Bottom of the lowest band, from local energies, in a body-centred cubic lattice with space group I4̄3m

A particle in the infinite continuum has H = −∇² + V, where

V = −12 C₁
C₁ = sin 2x sin y sin z + cyclic

Lengths are in units of a/2π and energies of (2πħ/a)²/2m, for a cube of side a. Reciprocal vectors G = (h, j, l) have integer entries with h + j + l even, and |G|² = h² + j² + l². Bound the least energy E₀, which is measured from V's mean. “+ cyclic” adds the two images, under x → y → z → x, of all the terms before it in its sum.

Bounds are rounded outwards (lower ones down, upper ones up). Percentages come from the printed numbers.

Term by term V ≥ −(12×3) = −36, and subdividing the cell proves V ≥ v = −23.4. To improve on E₀ ≥ −23.4, write H = (∇ + ∇S)†·(∇ + ∇S) + ε, with S real and periodic. Here ε = V + ∇²S − |∇S|² is the local energy of exp(−S). The first term is nonnegative and annihilates exp(−S), so min ε ≤ E₀ ≤ max ε (Barta).

Build S from C₁. Each symmetrized wave C below has −∇²C = tC, so its coefficient in ∇Cᵢ·∇Cⱼ is that in CᵢCⱼ times (tᵢ + tⱼ − t)/2.

wave | t | size at most
C₁ | 6 | 3
C₂ = cos(x + y) + cos(x − y) + cyclic | 2 | 6
C₃ = cos 2x + cos 2y + cos 2z | 4 | 3
C₄ = cos 2x cos y cos z + cyclic | 6 | 3
C₅ = cos(2x + 2y) + cos(2x − 2y) + cyclic | 8 | 6
C₆ = cos 3x cos y + cos 3x cos z + cyclic | 10 | 6
C₇ = cos 3x cos 2y cos z + cos 3x cos y cos 2z + cyclic | 14 | 6
C₈ = cos 4x + cos 4y + cos 4z | 16 | 3
C₉ = cos(3x + 3y) + cos(3x − 3y) + cyclic | 18 | 6
C₁₀ = cos 4x cos 2y + cos 4x cos 2z + cyclic | 20 | 6
C₁₁ = cos 3x cos 3y cos 2z + cyclic | 22 | 3
C₁₂ = cos 4x cos 2y cos 2z + cyclic | 24 | 3

C₁² = 3/8 + (1/8) C₂ − (1/4) C₃ − (1/4) C₄ + (1/16) C₅ − (1/4) C₆ + (1/4) C₇ − (1/8) C₈ + (1/8) C₉ + (1/8) C₁₀ − (1/4) C₁₁ − (1/8) C₁₂, so |∇C₁|² = 9/4 + (5/8) C₂ − C₃ − (3/4) C₄ + (1/8) C₅ − (1/4) C₆ − (1/4) C₇ + (1/4) C₈ − (3/8) C₉ − (1/2) C₁₀ + (5/4) C₁₁ + (3/4) C₁₂

For S = s₁C₁, ε has mean −2.25 s₁², and its terms include C₁ times −12 − 6 s₁.

The coefficient −2 would make ∇²S cancel V. Tuned for a term-by-term estimate, S = −0.33 C₁ gives
ε = −0.245025 − 10.02 C₁ − 0.0680625 C₂ + 0.1089 C₃ + 0.081675 C₄ − 0.0136125 C₅ + 0.027225 C₆ + 0.027225 C₇ − 0.027225 C₈ + 0.0408375 C₉ + 0.05445 C₁₀ − 0.136125 C₁₁ − 0.081675 C₁₂.
The waves add up to at most 32.76 in size, so E₀ ≥ −33.1, which is no better than v.

Tuned for the true minimum, S = −0.86 C₁ gives
ε = −1.6641 − 6.84 C₁ − 0.46225 C₂ + 0.7396 C₃ + 0.5547 C₄ − 0.09245 C₅ + 0.1849 C₆ + 0.1849 C₇ − 0.1849 C₈ + 0.27735 C₉ + 0.3698 C₁₀ − 0.9245 C₁₁ − 0.5547 C₁₂.
Subdivision proves −13.8 ≤ ε ≤ 14 everywhere.

Since min ε is concave in S, it can be maximized numerically, and then proved by subdivision. The listed waves join S in order of their terms' sizes in the last ε above. The shortfall is measured from the upper end of −10.246 ≤ E₀ ≤ −10.245, which Ritz's method and a Schur complement give in 732 fully symmetric functions (the ground state is positive, so it has that symmetry).

waves in S | rounded coefficient of C₁ | E₀ ≥ | relative shortfall | time
C₁ | −0.86 | −13.72 | 34% | 0.2 s
+ C₂, C₁₁ | −0.84 | −13.43 | 31% | 2.4 s
+ C₃, C₄, C₁₀ | −1.1 | −11.27 | 10% | 0.8 s
+ C₅, C₆, C₇, C₈, C₉, C₁₂ | −1.1 | −10.89 | 6.3% | 0.9 s

Add one wave to C₁ and optimize again, for six of the eleven others. C₂ with a rounded coefficient of 0.039 gives E₀ ≥ −13.52 (removing 5.8% of the shortfall), C₃ with 0.054 gives −13.05 (19%), C₄ with −0.31 gives −13.34 (11%), C₉ with −0.032 gives −13.15 (16%), C₁₀ with 0.040 gives −12.32 (40%) and C₁₁ with 0.021 gives −13.43 (8.3%).

Second-order perturbation theory gives −12²×(3/8)/6 ≈ −9.000, which is provably too high, by about 12% of |E₀|.